From DQ towards DQG, one inequality at a time: 1,2-dithiete (C₂H₂S₂) with C–S at 2.5 Å, (8e, 7o)

The model geometry is planar C2v, with these bond lengths in Å: C1–C2 1.35; C1–S2, C2–S1 1.76; S1–S2 2.12; C1–H1, C2–H2 1.08. Angle: H1–C1–C2 132°. From there C1–S2 and C2–S1 are set to 2.5 Å, with the other exactly given coordinates fixed. H is the Coulomb Hamiltonian of 8 electrons in the 7 natural orbitals of a ¹A₁ CASSCF/6-31G solution, with 19 inner orbitals (9 a₁, 1 a₂, 2 b₁, 7 b₂) kept full. This finite model is defined by its integrals in double precision, and its lower bounds say nothing about the continuum.

Orbitals (C2v labels; main atomic weights):
1 (a₂): π*(S1–S2); S 3p 99%
2 (b₁): π(C1–C2); C 2p 100%
3 (a₁): mixed; S 3p 52%, C 2p 42%
4 (b₂): mixed; S 3p 60%, C 2p 30%
5 (a₁): mixed; S 3p 47%, C 2p 42%
6 (b₂): σ*(C–S); C 2p 43%, S 3p 41%
7 (a₂): π*(C1–C2); C 2p 99%

The determinant Φ with occupations |2222000⟩ lies at −871.5839 hartree. E is H's lowest singlet eigenvalue, in millihartree (mEh) from there, and −E will be called the correlation energy. Starting from the DQ lower bound, how much does each short violated inequality of type G buy?

Energy bounds are rounded outwards (lower ones down, upper ones up). The gaps and percentages that follow come from the printed numbers.

⟨H⟩ is linear in the one- and two-electron density matrices (the moments), so its minimum under conditions that every state obeys is a lower bound, here certified in interval arithmetic. The minimizing moments are called the optimum. With annihilators a, occupations n = a†a and their total N, ⟨B†B⟩ ≥ 0 for any linear combination B of monomials aa (D), a†a† (Q) or a†a (G). The moments are spin-invariant, and obey the sum rules ⟨X(N − 8)⟩ = ⟨XS_z⟩ = 0 for X = 1 or a†a.

Full CI (136 ¹A₁ functions) gives a state Ψ with the leading weights |2222000⟩ 0.709, |2220200⟩ 0.094, |2211110⟩ 0.080, |2022002⟩ 0.035, |2121101⟩ 0.015, |2202200⟩ 0.012 and occupations 1.998, 1.878, 1.840, 1.654, 0.349, 0.158, 0.124. Ψ proves E ≤ −156.61 and is numerically exact, so a lower bound's gap to that is its own slack. DQ gives E ≥ −764.9, a gap of 388% of the correlation energy, and DQG gives E ≥ −172.18 (9.9%, in 0.05 s). Each step below finds a few monomials that expose a violation in the last optimum, imposes the condition on all their combinations (a small block of its matrix), and minimizes again. Progress is given as a share of the way from DQ to DQG. Moments are uncertified, and those of the DQ optimum include the occupations 1.188, 1.423, 1.538, 1.269, 1.285, 0.711, 0.587.

Step 1. The optimum violates G on orbitals 4 [mixed] and 6 [σ*(C–S)]. Take B₁ = a†₆↓a₄↓ and B₂ = a†₄↑a₆↑.
rounded mean of | Ψ | DQ
B₁†B₁ = n₄↓(1−n₆↓) = n₄↓ − n₄↓n₆↓ | 0.799 | 0.145
B₂†B₂ = (1−n₄↑)n₆↑ = n₆↑ − n₄↑n₆↑ | 0.051 | −0.134
B₁†B₂ = a†₄↓a₆↓a†₄↑a₆↑ = a†₄↑a†₄↓a₆↓a₆↑ | −0.102 | −0.472
The last column's −0.134 for B₂ is already impossible, and the cross term makes it worse. For B = B₁ + B₂, ⟨B†B⟩ = 0.145 − 0.134 − 2×0.472 = −0.933, against 0.646 in Ψ. Then E ≥ −761.2, up by 3.7, and 0.6% of the way.

Step 2. The optimum violates G on orbitals 1 [π*(S1–S2)] and 7 [π*(C1–C2)]. For B = a†₁↑a₇↓, B†B = (1−n₁↑)n₇↓ = n₇↓ − n₁↑n₇↓ has the rounded mean 0.000 in Ψ, but −0.303 in that optimum. Then E ≥ −756.5, up by 4.7, and 1.4% of the way.

Step 3. The optimum violates G on orbitals 4 [mixed], 6 [σ*(C–S)] and 7 [π*(C1–C2)]. Take B₁ = a†₄↑a₇↓ and B₂ = a†₆↑a₇↓.
rounded mean of | Ψ | after step 2
B₁†B₁ = (1−n₄↑)n₇↓ = n₇↓ − n₄↑n₇↓ | 0.013 | 0.009
B₂†B₂ = (1−n₆↑)n₇↓ = n₇↓ − n₆↑n₇↓ | 0.052 | −0.008
B₁†B₂ = −n₇↓a†₆↑a₄↑ | −0.001 | 0.208
The last column's −0.008 for B₂ is already impossible, and the cross term makes it worse. For B = B₁ − B₂, ⟨B†B⟩ = 0.009 − 0.008 − 2×0.208 = −0.415, against 0.067 in Ψ. Then E ≥ −754.5, up by 2.0, and 1.8% of the way.

Step 4. The optimum violates G on orbitals 3, 4, 5 [mixed] and 6 [σ*(C–S)]. Take B₁ = a†₆↑a₅↑, B₂ = a†₃↑a₄↑ and B₃ = a†₅↓a₆↓.
rounded mean of | Ψ | after step 3
B₁†B₁ = n₅↑(1−n₆↑) = n₅↑ − n₅↑n₆↑ | 0.162 | 0.449
B₂†B₂ = (1−n₃↑)n₄↑ = n₄↑ − n₃↑n₄↑ | 0.067 | 0.154
B₃†B₃ = (1−n₅↓)n₆↓ = n₆↓ − n₅↓n₆↓ | 0.066 | 0.137
B₁†B₂ = a†₅↑a₆↑a†₃↑a₄↑ = a†₃↑a†₅↑a₆↑a₄↑ | 0.051 | 0.191
B₁†B₃ = a†₅↑a₆↑a†₅↓a₆↓ = a†₅↑a†₅↓a₆↓a₆↑ | 0.044 | −0.335
B₂†B₃ = a†₄↑a₃↑a†₅↓a₆↓ = a†₄↑a†₅↓a₆↓a₃↑ | 0.026 | 0.215
For B = B₁ − B₂ + B₃, the last column gives ⟨B†B⟩ = 0.449 + 0.154 + 0.137 − 2×0.191 − 2×0.335 − 2×0.215 = −0.742, against 0.229 in Ψ. Then E ≥ −745.8, up by 8.7, and 3.2% of the way.

Step 5. The optimum violates G on orbitals 2 [π(C1–C2)], 4 [mixed] and 6 [σ*(C–S)]. Take B₁ = a†₂↑a₆↓ and B₂ = a†₂↑a₄↓.
rounded mean of | Ψ | after step 4
B₁†B₁ = (1−n₂↑)n₆↓ = n₆↓ − n₂↑n₆↓ | 0.008 | 0.057
B₂†B₂ = (1−n₂↑)n₄↓ = n₄↓ − n₂↑n₄↓ | 0.044 | 0.047
B₁†B₂ = (1 − n₂↑)a†₆↓a₄↓ | 0.001 | 0.256
In the last column the cross term's size exceeds the Cauchy–Schwarz limit √(0.057×0.047) = 0.052. For B = B₁ − B₂, ⟨B†B⟩ = 0.057 + 0.047 − 2×0.256 = −0.408, against 0.050 in Ψ. Then E ≥ −739.5, up by 6.3, and 4.3% of the way.

Step 6. The optimum violates G on orbitals 2 [π(C1–C2)], 5 [mixed], 6 [σ*(C–S)] and 7 [π*(C1–C2)]. Take B₁ = a†₂↑a₅↓ and B₂ = a†₇↑a₆↓.
rounded mean of | Ψ | after step 5
B₁†B₁ = (1−n₂↑)n₅↓ = n₅↓ − n₂↑n₅↓ | 0.013 | 0.090
B₂†B₂ = n₆↓(1−n₇↑) = n₆↓ − n₆↓n₇↑ | 0.069 | 0.040
B₁†B₂ = a†₅↓a₂↑a†₇↑a₆↓ = a†₅↓a†₇↑a₆↓a₂↑ | 0.001 | −0.254
In the last column the cross term's size exceeds the Cauchy–Schwarz limit √(0.090×0.040) = 0.060. For B = B₁ + B₂, ⟨B†B⟩ = 0.090 + 0.040 − 2×0.254 = −0.378, against 0.084 in Ψ. Then E ≥ −719.4, up by 20.1, and 7.7% of the way.

Step 7. The optimum violates G on orbitals 3, 5 [mixed] and 7 [π*(C1–C2)]. Take B₁ = a†₅↑a₇↓ and B₂ = a†₃↑a₇↓.
rounded mean of | Ψ | after step 6
B₁†B₁ = (1−n₅↑)n₇↓ = n₇↓ − n₅↑n₇↓ | 0.044 | 0.156
B₂†B₂ = (1−n₃↑)n₇↓ = n₇↓ − n₃↑n₇↓ | 0.008 | 0.029
B₁†B₂ = −n₇↓a†₃↑a₅↑ | −0.002 | −0.199
In the last column the cross term's size exceeds the Cauchy–Schwarz limit √(0.156×0.029) = 0.067. For B = B₁ + B₂, ⟨B†B⟩ = 0.156 + 0.029 − 2×0.199 = −0.213, against 0.048 in Ψ. Then E ≥ −716.6, up by 2.8, and 8.1% of the way.

Step 8. The optimum violates G on orbitals 1 [π*(S1–S2)], 4 [mixed] and 6 [σ*(C–S)]. Take B₁ = a†₁↑a₄↓ and B₂ = a†₁↑a₆↓.
rounded mean of | Ψ | after step 7
B₁†B₁ = (1−n₁↑)n₄↓ = n₄↓ − n₁↑n₄↓ | 0.001 | 0.258
B₂†B₂ = (1−n₁↑)n₆↓ = n₆↓ − n₁↑n₆↓ | 0.000 | 0.068
B₁†B₂ = (1 − n₁↑)a†₄↓a₆↓ | 0.000 | −0.306
In the last column the cross term's size exceeds the Cauchy–Schwarz limit √(0.258×0.068) = 0.132. For B = B₁ + B₂, ⟨B†B⟩ = 0.258 + 0.068 − 2×0.306 = −0.286, against 0.001 in Ψ. Then E ≥ −713.7, up by 2.9, and 8.6% of the way.

Step 9. The optimum violates G on orbitals 6 [σ*(C–S)] and 7 [π*(C1–C2)]. Take B₁ = a†₇↑a₆↑ and B₂ = a†₇↓a₆↓.
rounded mean of | Ψ | after step 8
B₁†B₁ = n₆↑(1−n₇↑) = n₆↑ − n₆↑n₇↑ | 0.074 | −0.046
B₂†B₂ = n₆↓(1−n₇↓) = n₆↓ − n₆↓n₇↓ | 0.074 | −0.046
B₁†B₂ = a†₆↑a₇↑a†₇↓a₆↓ = −a†₆↑a†₇↓a₇↑a₆↓ | 0.005 | −0.107
The last column's −0.046 for B₁ is already impossible, and the cross term makes it worse. For B = B₁ + B₂, ⟨B†B⟩ = −0.046 − 0.046 − 2×0.107 = −0.306, against 0.158 in Ψ. Then E ≥ −712.9, up by 0.8, and 8.8% of the way.

Step 10. The optimum violates G on orbitals 2 [π(C1–C2)], 4, 5 [mixed], 6 [σ*(C–S)] and 7 [π*(C1–C2)]. Take B₁ = a†₆↑a₂↓, B₂ = a†₅↑a₇↓ and B₃ = a†₄↑a₂↓.
rounded mean of | Ψ | after step 9
B₁†B₁ = n₂↓(1−n₆↑) = n₂↓ − n₂↓n₆↑ | 0.868 | 0.538
B₂†B₂ = (1−n₅↑)n₇↓ = n₇↓ − n₅↑n₇↓ | 0.044 | 0.182
B₃†B₃ = n₂↓(1−n₄↑) = n₂↓ − n₂↓n₄↑ | 0.156 | 0.145
B₁†B₂ = a†₂↓a₆↑a†₅↑a₇↓ = a†₂↓a†₅↑a₇↓a₆↑ | −0.007 | −0.346
B₁†B₃ = −n₂↓a†₄↑a₆↑ | 0.001 | 0.195
B₂†B₃ = a†₇↓a₅↑a†₄↑a₂↓ = a†₄↑a†₇↓a₅↑a₂↓ | −0.009 | 0.101
For B = B₁ + B₂ − B₃, the last column gives ⟨B†B⟩ = 0.538 + 0.182 + 0.145 − 2×0.346 − 2×0.195 − 2×0.101 = −0.419, against 1.070 in Ψ. Then E ≥ −705.5, up by 7.4, and 10% of the way.

Some later steps, taken in the same way:
step | type | the block's lowest eigenvalue | E ≥ | of the way | gap over −E
15 | G | −0.11 | −692.8 | 12% | 342%
20 | G | −0.099 | −681.0 | 14% | 335%
30 | G | −0.052 | −662.5 | 17% | 323%
40 | G | −0.028 | −655.9 | 18% | 319%

At step 10, withdrawing the block of step 1, 2, 3, 4, 5, 6, 7, 8, 9 or 10 would cost 11.9, 3.9, 5.9, 45.3, under 0.1, 6.4, 4.3, 4.1, 2.5 or 7.4 mEh. After step 40, the whole matrix still has an eigenvalue of −0.83 in G.